Zero-point energy of HGaF with the exact kinetic energy

In HGaF, let ρ₁ and ρ₂ be the vectors from the central Ga to H and F, in units of 1.62 and 1.781 Å, and θ the angle between them. Put uᵢ = 1/|ρᵢ|, zᵢ = 1 − uᵢ and d = cos θ + 0.402. With the commonest isotopes and the centre of mass removed, in cm⁻¹,

H = −6.374∇₁² − 0.2797∇₂² − (0.3053∇₁ + 0.2777∇₂)² + V₁ + V₂ + (6.374u₁² + 0.2797u₂²)(1720d² − 630d³) + W,
V₁ = 100000z₁² − 67000z₁³ + 400000z₁⁶,
V₂ = 280000z₂² − 385000z₂³ + 20000000z₂⁶,
W = −2100z₁z₂ − 990z₁u₁d − 6100z₂u₁d.

The potential was fitted to B3LYP/def2-TZVPP gradients near equilibrium, except for the sixth powers, which were added to keep each Vᵢ above most of its quadratic term. The rounded numbers define H. Bound the lowest of its levels E₀ ≤ E₁ ≤ … with zero angular momentum. All claims are about this model, not about experiment.

Bounds, including any figure marked "at least", are rounded outwards (lower ones down, upper ones up), and the coefficients of inequalities in the safe direction. Gaps and percentages come from the printed bounds.

Three steps lead to a solvable operator below H. The term with the sum of gradients is the central Ga atom's kinetic energy, which is nonnegative and is dropped. By Sturm's theorem V₁ ≥ 82000z₁² and V₂ ≥ 231000z₂². And completing squares, −2100z₁z₂ ≥ −371z₁² − 2980z₂², −990z₁u₁d ≥ −481z₁² − 80·6.374u₁²d² and −6100z₂u₁d ≥ −18300z₂² − 80·6.374u₁²d²; the bend on the other bond is lowered by the same 160d², to match.

At zero angular momentum ψ depends only on the lengths ρᵢ and on c = cos θ, and on ρ₁ρ₂ψ each −∇ᵢ² acts as −∂²/∂ρᵢ² + uᵢ²L², with L² = −∂_c(1 − c²)∂_c. What is left therefore separates, since both bonds see the same angular operator L² + 1560d² − 630d³. Its lowest levels λ are at least 35.2, 105.87 and 174.85, as found in Legendre polynomials with the potential among high degrees replaced by its minimum.

Each bond is then a Kratzer problem k(−∂²/∂ρ² + λu²) + Dz², with levels D(1 − g/n²) for g = D/k and n = v + ½ + √(g + λ + ¼), v = 0, 1, …. For Ga–H, k = 6.374 and D = 82000 − 371 − 481 = 81148, so g ≈ 12731.1 and the lowest has n − √g ≈ 0.656983 and an energy of at least 936.8. For Ga–F, k = 0.2797 and D = 231000 − 2980 − 18300 = 209720, so g ≈ 749803 and the lowest has n − √g ≈ 0.520470 and an energy of at least 251.88. Adding the two bonds' energies at the same λ, for quanta (v₁, v₂, angular), gives E₀ ≥ 1188.68 from (0, 0, 0), E₁ ≥ 1648.04 from (0, 0, 1), E₂ ≥ 1671.36 from (0, 1, 0) and E₃ ≥ 2091.78 from (0, 0, 2) (200 ms).

That bound on E₀ is 168.1 under the best upper bound below, or 12% of E₀. In the best trial state below (uncertified), the central atom's kinetic energy accounts for 43.0 of it, the lowered stretching curves for 93.3 and the cross terms for 26.5; the other 5.3 is gained by relaxing the state.

Now take ρ₁^124.8 exp(−124ρ₁) ρ₂^887.1 exp(−886ρ₂) (1 − cos θ)^26(1 + cos θ)^11 times a polynomial in ρ₁, ρ₂ and cos θ. All integrals are rational multiples of its norm (3.5 s). The Ritz energy ε is an upper bound, and with E₁ ≥ 1648.04 and the variance σ², Temple's lower bound is ε − σ²/(1648.04 − ε), provided that the denominator is positive.

degree | functions | ε | σ² | Temple's bound | gap/E₀
0 | 1 | 1359 | 3835 | 1345 | 1.0%
2 | 10 | 1357.7 | 2678 | 1348.4 | 0.69%
4 | 35 | 1356.84 | 133.1 | 1356.37 | 0.035%
6 | 84 | 1356.79 | 30.51 | 1356.68 | 0.0081%
8 | 165 | 1356.781 | 8.518 | 1356.751 | 0.0022%
10 | 286 | 1356.7788 | 2.730 | 1356.7693 | 0.00070%

So 1356.7693 ≤ E₀ ≤ 1356.7788 for HGaF. The harmonic frequencies of this H are 1608.5, 631.2 and 513.5, and half their sum, 1376.6, is too high by at least 19. The best state has ⟨z₁⟩ = 0.0144, ⟨z₂⟩ = 0.00242 and ⟨d⟩ = 0.0021, uncertified.

Gaps and ratios use the printed bounds unless stated. Intermediate decimals and uncertified values are each rounded from full precision, but the half sum and the gain from relaxing use the printed ones. The final lower bound is the row of degree 10.